Diamagnetism and the Landau bound combined

(a) A particle in the plane has H = Π² + V, where Π = p − A and ħ = 2m = 1. The field curl A is B = 4, and V = r. Enclose its lowest energy E₀ over all angular momenta.
(b) As in (a), with V = 4r.

Bounds are rounded outwards (lower ones down, upper ones up). Gaps and percentages come from the rounded numbers as printed.

(a) As [Π₁, Π₂] = iB, Π² − B is a square. By the diamagnetic inequality also Π² ≥ div W − W² for any radial field W, with div W = W′ + W/r. Mixing them in shares θ and 1 − θ gives H ≥ U = V + θB + (1 − θ)(div W − W²).

θ = 1 has U = r + 4, and so E₀ ≥ 4.

θ = 0 with W = 1 has
  U = r + (1/r − 1) = r − 1 + 1/r
  r(U − 1) = r² − 2r + 1 = (r − 1)² ≥ 0
so E₀ ≥ 1.

θ = 9/10 with W = 1 has
  U = r + (9/10)·4 + (1/10)(1/r − 1) = r + 7/2 + 1/(10r)
  r(U − 33/8) = r² − 5r/8 + 1/10 = (r − 5/16)² + 3/1280 ≥ 0
so E₀ ≥ 33/8 = 4.125.

Upper bound. Take A azimuthal, of size 2r. Radial states see the potential 4r² + r. The state ψ = e^(−a²r²/2) has ⟨rⁿ⁺²⟩/⟨rⁿ⟩ = (n + 2)/(2a²) and ⟨r⟩ = √π/(2a), and kinetic energy a². So ⟨H⟩ = a² + 4/a² + √π/(2a), which has a minimum near a = 1.47, and a = 3/2 gives E₀ ≤ 9/4 + 16/9 + √π/3 = 145/36 + √π/3 < 4.6186.

So 4.1250 ≤ E₀ ≤ 4.6186, a gap of 12% of ⟨Π²⟩ (4.01). Numerically (uncertified) E₀ ≈ 4.61443. On the same scale the lower bounds 4.0000, 1.0000 and 4.1250 miss it by 15%, 90% and 12%, and the upper by 0.10%.

(b) θ = 1 has U = 4r + 4, and so E₀ ≥ 4.

θ = 0 with W = 1 has
  U = 4r + (1/r − 1) = 4r − 1 + 1/r
  r(U − 3) = 4r² − 4r + 1 = 4(r − 1/2)² ≥ 0
so E₀ ≥ 3.

θ = 9/10 with W = 2 has
  U = 4r + (9/10)·4 + (1/10)(2/r − 4) = 4r + 16/5 + 1/(5r)
  r(U − 124/25) = 4r² − 44r/25 + 1/5 = 4(r − 11/50)² + 4/625 ≥ 0
so E₀ ≥ 124/25 = 4.96.

Upper bound. Take A azimuthal, of size 2r. Radial states see the potential 4r² + 4r. The state ψ = e^(−a²r²/2) has ⟨rⁿ⁺²⟩/⟨rⁿ⟩ = (n + 2)/(2a²) and ⟨r⟩ = √π/(2a), and kinetic energy a². So ⟨H⟩ = a² + 4/a² + 2√π/a, which has a minimum near a = 1.62, and a = 5/3 gives E₀ ≤ 25/9 + 36/25 + 6√π/5 = 949/225 + 6√π/5 < 6.345.

So 4.960 ≤ E₀ ≤ 6.345, a gap of 33% of ⟨Π²⟩ (4.15). Numerically (uncertified) E₀ ≈ 6.3321. On the same scale the lower bounds 4.000, 3.000 and 4.960 miss it by 56%, 80% and 33%, and the upper by 0.31%.